²⁸Si in the d5/2–s1/2–d3/2 shell model with a Gaussian force, spin 6

²⁸Si is modelled as six protons and six neutrons outside an inert ¹⁶O core, in the finite basis of the orbits 0d5/2, 1s1/2 and 0d3/2 at ε = 0, 0.9 and 5.1 MeV. They interact only through the force v exp(−r₁₂²/(0.8 b)²), for oscillator orbitals of length b, with v = −48, −32, −8 and 20 MeV in triplet-even, singlet-even, triplet-odd and singlet-odd states. Bound E, the lowest of the 9,900 levels with spin I = 6.

Bounds are rounded outwards (lower ones down, upper ones up). Gaps come from the printed numbers, and each set of other percentages is rounded to sum to 100%, counting any unlisted rest.

Diagonal elements of the interaction V, in MeV:
d5/2–d5/2, J = 0…5: −1.98, −1.19, −0.71, −1.04, −0.40, −2.24
d5/2–s1/2, J = 2, 3: −0.57, −2.08 (T = 0) and −0.90, −0.17 (T = 1)
d5/2–d3/2, J = 1…4: −3.43, −1.78, −0.85, −2.24 (T = 0) and −0.29, −0.46, −0.12, −1.22 (T = 1)
s1/2–s1/2, J = 0, 1: −1.65, −2.47
s1/2–d3/2, J = 1, 2: −2.08, −1.08 (T = 0) and −0.17, −0.66 (T = 1)
d3/2–d3/2, J = 0…3: −1.42, −1.11, −0.43, −1.82
Between J = 0 pairs in d5/2, s1/2, d3/2, V ≈ [−1.98, −0.61, −1.38; −0.61, −1.65, −0.49; −1.38, −0.49, −1.42].

Average over all determinants of protons (d5/2)⁶, neutrons (d5/2)⁶. Pair counts times means of the unrounded V, isospin 0 then 1, are 21·(−1.6887) + 45·(−0.6057) for d5/2–d5/2. With Σε = 0, this centroid, taken without regard to spin, is −62.72.

H is the sum over 66 pairs of V + (ε₁ + ε₂)/11, whose lowest eigenvalues, with their (J, T), are at least −4.854 (1, 0), −3.168 (0, 1), −2.974 (3, 0), −2.698 (2, 0) and −2.517 (1, 0). So E ≥ 66·(−4.854) ≥ −320.37. By Yang's bound one pair state holds at most 12·14/(2·24) = 7/2 pairs, so filling the multiplets gives E ≥ (21/2)·(−4.854) + (21/2)·(−3.168) + (49/2)·(−2.974) + (35/2)·(−2.698) + 3·(−2.517) ≥ −211.86.

Minimizing ⟨H⟩ over two-body density matrices that obey necessary conditions gives a lower bound. Coupled to good angular momentum, the matrix has 63 entries, with ⟨I²⟩ = 42 (which fixes the spin only on average). D, Q and G require ⟨O†O⟩ ≥ 0 for O = aa, a†a† and a†a, and T1 and T2 require ⟨O†O + OO†⟩ ≥ 0 for a†a†a† and a†a†a, in blocks labelled by the rank and isospin of O. Where a row's optimum clearly violates a block not yet imposed, one is named.
conditions | blocks, largest size | E ≥ | gap | violated eigenvalue | time
D | 10, 5 | −255.16 | 3688% | G(0, 1): −7.1 | 20 ms
DQ | 20, 5 | −233.08 | 3262% | G(0, 1): −5.0 | 40 ms
DG | 22, 8 | −73.15 | 174% | Q(3, 0): −0.096 | 60 ms
DQG | 32, 8 | −72.06 | 153% | T2(3/2, 1/2): −0.23 | 70 ms
+T1 | 45, 22 | −69.96 | 113% | T2(1/2, 1/2): −0.15 | 0.1 s
+T2 | 60, 66 | −67.67 | 69% | – | 0.9 s
From above, diagonalization (24,210 states, 2 s) gives −64.12. So −67.67 ≤ E ≤ −64.12 MeV, with the lower bound from the +T2 row, whose own certificate isn't printed. Gaps to that upper bound are shares of 5.18 MeV, the depth of V's lowest eigenvalue.

In the trial state, the DQG certificate's squares make up its gap of 7.94 MeV (G 79%, Q 15%, D 6%). Of its 12 G blocks, these matter most. Listed, from unrounded values, are the lowest eigenvalue at the DQ optimum, the MeV lost if the block is dropped, its squares' value in the trial state, and the main transitions in its leading square.
block | eigenvalue | loss | value | transitions
(0, 1) | −5.00 | 27 | 0.16 | 49% d5/2→d5/2, 38% d3/2→d3/2, 13% s1/2→s1/2
(1, 1) | −2.05 | 12 | 1.96 | 47% d3/2→d5/2, 23% d5/2→d5/2, 14% s1/2→s1/2
(1, 0) | −1.52 | 5.4 | 0.36 | 61% d3/2→d5/2, 22% d3/2→d3/2, 12% s1/2→s1/2
(2, 1) | −3.41 | 3.1 | 0.92 | 38% d3/2→d5/2, 20% d3/2→s1/2, 17% s1/2→d5/2
(2, 0) | −3.39 | 1.5 | 0.91 | 48% d3/2→s1/2, 23% d5/2→s1/2, 20% s1/2→d5/2
(3, 0) | −2.10 | 0.90 | 0.74 | 47% d3/2→d5/2, 24% d5/2→d5/2, 18% d3/2→d3/2
(3, 1) | −1.32 | 0.71 | 1.08 | 28% d5/2→d5/2, 24% d5/2→s1/2, 24% d3/2→d5/2
(4, 0) | −0.09 | 0.042 | 0.17 | 79% d3/2→d5/2, 21% d5/2→d3/2

The orbits' occupations (uncertified), and the number of pairs in the fullest J = 0 isotriplet:
optimum | d5/2 | s1/2 | d3/2 | pairs
DQ | 6.00 | 2.00 | 4.00 | <0.001
DQG | 7.25 | 2.63 | 2.11 | 2.23
+T1 | 8.06 | 2.53 | 1.41 | 2.20
+T2 | 7.92 | 3.04 | 1.04 | 2.13
diagonalization | 7.95 | 3.13 | 0.92 | 1.89

With ⟨H⟩ ≤ −64.11 (just above the upper bound) added, the last rung proves that the lowest state has, on average, 5.86 to 10.31 nucleons in d5/2, 0.35 to 4.00 in s1/2 and 0.02 to 3.05 in d3/2. So d5/2 holds at least 1.69 fewer than the 12 of simple filling.